NH₃⁹⁺ as an irregular cluster: a lower bound from the local energy, built term by term

An electron moves around these fixed nuclei, with positions (x, y, z) in bohr:
  1: charge 7 at (0, 0, 0)
  2: charge 1 at (−0.21, −0.05, −0.04)
  3: charge 1 at (0.17, 0.02, −0.05)
  4: charge 1 at (0.07, −0.21, −0.03)
E is the ground-state energy. In atomic units, without the constant repulsion between the nuclei, H = −∇²/2 + V, where V is the sum over the nuclei of −(charge)/(distance from the nucleus). Write Δ for ∇².
A variational calculation with many Gaussians gives E ≈ −37.468 (computed). The task is to prove a lower bound without a basis set.

Terms that are alike share a coefficient, and are written as sums:
  Σ is over all the nuclei
  Σ_A is over nucleus 1
  Σ_B is over nucleus 2
  Σ_C is over nucleus 3
  Σ_D is over nucleus 4
  Σ_L is over the pair (1, 3), 0.18 apart
  Σ_M is over the pair (1, 4), 0.22 apart
  Σ_O is over the pair (2, 4), 0.32 apart
  Σ_T is over the triple (1, 3, 4)
Inside a sum, a, b and d are the electron's distances from the first, second and third nucleus. So |∇a| = 1 and Δa = 2/a, and c = ∇a·∇b is the cosine of the angle between the directions to the two nuclei. Also r² = x² + y² + z².

The local energy of φ = exp(−S) is
  W = Hφ/φ = V + ΔS/2 − |∇S|²/2.
For any state ψ, integration by parts gives ⟨ψ|H − W|ψ⟩ = ∫|∇ψ − ψ∇φ/φ|²/2 ≥ 0, so E ≥ inf W (Barta's inequality). Here S must be finite inside the region. It may have cusps, but no kink across a surface, which would add a delta function to W. W is concave in the coefficients of S, so optimizing them is a convex problem with one constraint for each configuration, and only a few constraints are active. Adding a multiple of f to S changes W at the rate Δf/2 − ∇S·∇f. It can raise the best bound by at most its coefficient times the sum of these rates, weighted by the active constraints' Lagrange multipliers. Limits are for ε → 0⁺. Where W diverges, the constraint is that its leading coefficient is not negative, and the rates are those of that coefficient. The rates use the printed coefficients. Multipliers and optimized values are only computed. The multipliers add up to 1, apart from those where W diverges, and negligible ones are left out. “Proved” means that W ≥ the bound was verified for all configurations by interval arithmetic on boxes, with 1/r as a coordinate far away, and with each pole bounded through its coefficient. Proved bounds are rounded down, and the gaps and their percentages come from the bounds and E as printed.

Start with S = α Σ_A(a) + β Σ_B(a) + γ Σ_C(a) + δ Σ_D(a), a product of orbitals on all the nuclei. W's poles at the nuclei must not be negative, so α ≥ 7, β ≥ 1, γ ≥ 1 and δ ≥ 1. But far away all the ∇a are parallel, so |∇S|² tends to at least 100, and the best bound is only −50. S needs each cusp only near its own nucleus.

Each new term comes from a scan of simple ones, with additive constants sized from the variational calculation. Every candidate in turn is added, with all the coefficients roughly optimized, and one is picked by how close its bound comes to the computed E, with a penalty for a long formula. The other candidates shown are sampled afterwards, favouring those that gain, but leaving out any that beat it or nearly tie. Pairs of the candidates shown are tried too, though some may be skipped. A pair is kept only if it looks clearly better than those tried that include the term picked and have no tiny coefficient. The search also tries dropping a term that it added earlier. These tries are reported only when they are adopted.

Round 1. About 390 candidates are tried for a term ηf, including these:
  f = Σ_A(ln(0.2 + a)), Δf = Σ_A(2/(a(0.2 + a)) − 1/(0.2 + a)²).
  f = (x³ − 3xy²)/(0.03 + r²)², Δf = −36x³/(0.03 + r²)³ + 108xy²/(0.03 + r²)³ + 24r²x³/(0.03 + r²)⁴ − 72r²xy²/(0.03 + r²)⁴.
  f = ln(Σ(exp(−8a))), for which, with m for the sum, ∇m = Σ((−8 exp(−8a))∇a), Δm = Σ((64 − 16/a) exp(−8a)) and Δf = Δm/m − |∇m|²/m².
  f = ln(10 Σ_A(exp(−6a)) + Σ_B(exp(−6a)) + Σ_C(exp(−6a)) + Σ_D(exp(−6a))).
  f = ln(Σ_A(exp(−15a)) + 0.5 Σ_B(exp(−15a)) + Σ_C(exp(−15a)) + Σ_D(exp(−15a))).
  f = ln(0.03 Σ_A(exp(−6a)) + Σ_B(exp(−6a)) + Σ_C(exp(−6a)) + Σ_D(exp(−6a))).
With all the coefficients optimized again:
  f | best η | bound
  Σ_A(ln(0.2 + a)) | 0.32 | −43.6
  (x³ − 3xy²)/(0.03 + r²)² | no gain (meaning under about 1% of what is left to gain)
  ln(Σ(exp(−8a))) | −0.13 | −38.9
  ln(10 Σ_A(exp(−6a)) + Σ_B(exp(−6a)) + Σ_C(exp(−6a)) + Σ_D(exp(−6a))) | −0.62 | −38.2
  ln(Σ_A(exp(−15a)) + 0.5 Σ_B(exp(−15a)) + Σ_C(exp(−15a)) + Σ_D(exp(−15a))) | −0.048 | −39.3
  ln(0.03 Σ_A(exp(−6a)) + Σ_B(exp(−6a)) + Σ_C(exp(−6a)) + Σ_D(exp(−6a))) | −0.22 | −39.8
Keep ln(10 Σ_A(exp(−6a)) + Σ_B(exp(−6a)) + Σ_C(exp(−6a)) + Σ_D(exp(−6a))), so that S = α Σ_A(a) + β Σ_B(a) + γ Σ_C(a) + δ Σ_D(a) + η ln(10 Σ_A(exp(−6a)) + Σ_B(exp(−6a)) + Σ_C(exp(−6a)) + Σ_D(exp(−6a))).
With η = −0.6, δ = 0.25, γ = 0.34, β = 0.25 and α = 3.75, E ≥ −38.24 is proved, which leaves a gap of 0.77 to the computed E.
At the optimum, the active constraints are:
  (1) (−0.039, 0.074, 0.054), 0.10 from nucleus 1: multiplier 0.51
  (2) (0.18, −0.1, −0.01), 0.13 from nucleus 3: multiplier 0.34
  (3) (−0.09, −0.17, −0.01), 0.17 from nuclei 2 and 4: multiplier 0.15

Round 2. About 370 candidates are tried for a term ζf, including these:
  f = Σ_A(ln(0.2 + a)).
  f = Σ_A(ln(0.5 + a)), Δf = Σ_A(2/(a(0.5 + a)) − 1/(0.5 + a)²).
  f = ln(0.03 Σ_A(exp(−4a)) + Σ_B(exp(−4a)) + Σ_C(exp(−4a)) + Σ_D(exp(−4a))).
  f = y/(0.01 + r²), Δf = 8r²y/(0.01 + r²)³ − 10y/(0.01 + r²)².
  f = ln(Σ(a)), for which, with m for the sum, ∇m = Σ((1)∇a), Δm = Σ(2/a) and Δf = Δm/m − |∇m|²/m².
With all the coefficients optimized again:
  f | rates at (1), (2), (3) | weighted sum | best ζ | bound
  Σ_A(ln(0.2 + a)) | 2.0, −9.1, −8.6 | −3.4 | −0.048 | −38.07
  Σ_A(ln(0.5 + a)) | 2.4, −4.5, −4.1 | −0.92 | −0.27 | −38.02
  ln(0.03 Σ_A(exp(−4a)) + Σ_B(exp(−4a)) + Σ_C(exp(−4a)) + Σ_D(exp(−4a))) | 8.5, −5.6, −3.0 | 2.0 | 0.047 | −38.15
  y/(0.01 + r²) | −560, 21, 61 | −270 | −0.00087 | −38.11
  ln(Σ(a)) | −8.0, −3.3, −1.4 | −5.4 | −0.091 | −37.78
Keep ln(Σ(a)), so that S = α Σ_A(a) + β Σ_B(a) + γ Σ_C(a) + δ Σ_D(a) + η ln(10 Σ_A(exp(−6a)) + Σ_B(exp(−6a)) + Σ_C(exp(−6a)) + Σ_D(exp(−6a))) + ζ ln(Σ(a)).
With ζ = −0.09, η = −0.57, δ = 0.37, γ = 0.443, β = 0.36 and α = 4.001, E ≥ −37.79 is proved, which leaves a gap of 0.32.
At the optimum, the active constraints are:
  (1) (−0.17, 0.13, 0.07), 0.21 from nucleus 2: multiplier 0.52
  (2) (0.13, −0.083, −0.055), 0.11 from nucleus 3: multiplier 0.34
  (3) (−0.08, −0.12, −0.04), 0.15 from nuclei 1 and 2: multiplier 0.08
  (4) (−0.01, 0.02, 0.01), 0.024 from nucleus 1: multiplier 0.06

Round 3. About 370 candidates are tried for a term κf, including these:
  f = Σ_T(ln(a + b + d)).
  f = ln(Σ(exp(−8a))).
  f = Σ_M((a − b)³), Δf = Σ_M(−6a²/b + 30a + 6b²/a − 30b − 12ac + 12bc).
  f = Σ_O(1/(a² + b²)), Δf = Σ_O(−12/(a² + b²)² + 8a²/(a² + b²)³ + 8b²/(a² + b²)³ + 16abc/(a² + b²)³).
With all the coefficients optimized again:
  f | rates at (1), (2), (3), (4) | weighted sum | best κ | bound
  Σ_T(ln(a + b + d)) | −17, 30, −4.2, 53 | 4.2 | 0.0045 | −37.77
  ln(Σ(exp(−8a))) | 26, −11, 0.10, −150 | 0.79 | no gain
  Σ_M((a − b)³) | 0.17, 0.12, −0.15, 5.3 | 0.44 | 0.24 | −37.71
  Σ_O(1/(a² + b²)) | 170, 150, −2200, 140 | −28 | no gain
Keep Σ_M((a − b)³), so that S = α Σ_A(a) + β Σ_B(a) + γ Σ_C(a) + δ Σ_D(a) + η ln(10 Σ_A(exp(−6a)) + Σ_B(exp(−6a)) + Σ_C(exp(−6a)) + Σ_D(exp(−6a))) + ζ ln(Σ(a)) + κ Σ_M((a − b)³).
With κ = 0.24, ζ = −0.09, η = −0.55, δ = 0.38, γ = 0.451, β = 0.37 and α = 4.08, E ≥ −37.72 is proved, which leaves a gap of 0.25.
At the optimum, the active constraints are:
  (1) (0.21, 0.13, 0.05), 0.15 from nucleus 3: multiplier 0.48
  (2) (−0.077, −0.106, −0.036), 0.14 from nuclei 1 and 2: multiplier 0.3
  (3) (−0.014, 0.002, 0.041), 0.043 from nucleus 1: multiplier 0.13
  (4) (0.145, −0.075, −0.053), 0.098 from nucleus 3: multiplier 0.09

Round 4. About 360 candidates are tried for a term νf, including these:
  f = Σ_L((a − b)²), Δf = Σ_L(12 − 4a/b − 4b/a − 4c).
  f = Σ_D(a²/(0.2 + a)), Δf = Σ_D(6/(0.2 + a) − 6a/(0.2 + a)² + 2a²/(0.2 + a)³).
  f = Σ_L(a/(0.2 + b)), Δf = Σ_L(2/(a(0.2 + b)) − 2a/(b(0.2 + b)²) − 2c/(0.2 + b)² + 2a/(0.2 + b)³).
One more from the sample is left out, because its weighted sum of rates is unreliable.
With all the coefficients optimized again:
  f | rates at (1), (2), (3), (4) | weighted sum | best ν | bound
  Σ_L((a − b)²) | −0.27, −0.48, −4.6, 0.13 | −0.86 | −0.085 | −37.654
  Σ_D(a²/(0.2 + a)) | −3.5, 4.5, 1.0, 4.9 | 0.24 | 0.066 | −37.702
  Σ_L(a/(0.2 + b)) | −12, −0.18, 35, −17 | −2.8 | −0.022 | −37.667
Keep Σ_L((a − b)²), so that S = α Σ_A(a) + β Σ_B(a) + γ Σ_C(a) + δ Σ_D(a) + η ln(10 Σ_A(exp(−6a)) + Σ_B(exp(−6a)) + Σ_C(exp(−6a)) + Σ_D(exp(−6a))) + ζ ln(Σ(a)) + κ Σ_M((a − b)³) + ν Σ_L((a − b)²).
With ν = −0.09, κ = 0.3, ζ = −0.09, η = −0.51, δ = 0.39, γ = 0.472, β = 0.377 and α = 4.27, E ≥ −37.66 is proved, which leaves a gap of 0.19.

So far, S = 4.27 Σ_A(a) + 0.377 Σ_B(a) + 0.472 Σ_C(a) + 0.39 Σ_D(a) − 0.51 ln(10 Σ_A(exp(−6a)) + Σ_B(exp(−6a)) + Σ_C(exp(−6a)) + Σ_D(exp(−6a))) − 0.09 ln(Σ(a)) + 0.3 Σ_M((a − b)³) − 0.09 Σ_L((a − b)²)
gives E ≥ −37.66. The gap is 0.51% of the binding energy, −E.

The search went further. Those steps are left out, as each gained little or was not proved, but they did lead to a better bound. The best one proved is E ≥ −37.62, which leaves a gap of 0.15, and comes from
  S = 4.043 Σ_A(a) + 0.315 Σ_B(a) + 0.407 Σ_C(a) + 0.31 Σ_D(a) − 0.54 ln(10 Σ_A(exp(−6a)) + Σ_B(exp(−6a)) + Σ_C(exp(−6a)) + Σ_D(exp(−6a))) − 0.06 ln(Σ(a)) + 0.32 Σ_M((a − b)³) − 0.08 Σ_L((a − b)²) − 0.002z/√(0.01 + r²) − 0.08 ln(Σ(1/(0.2 + a²))).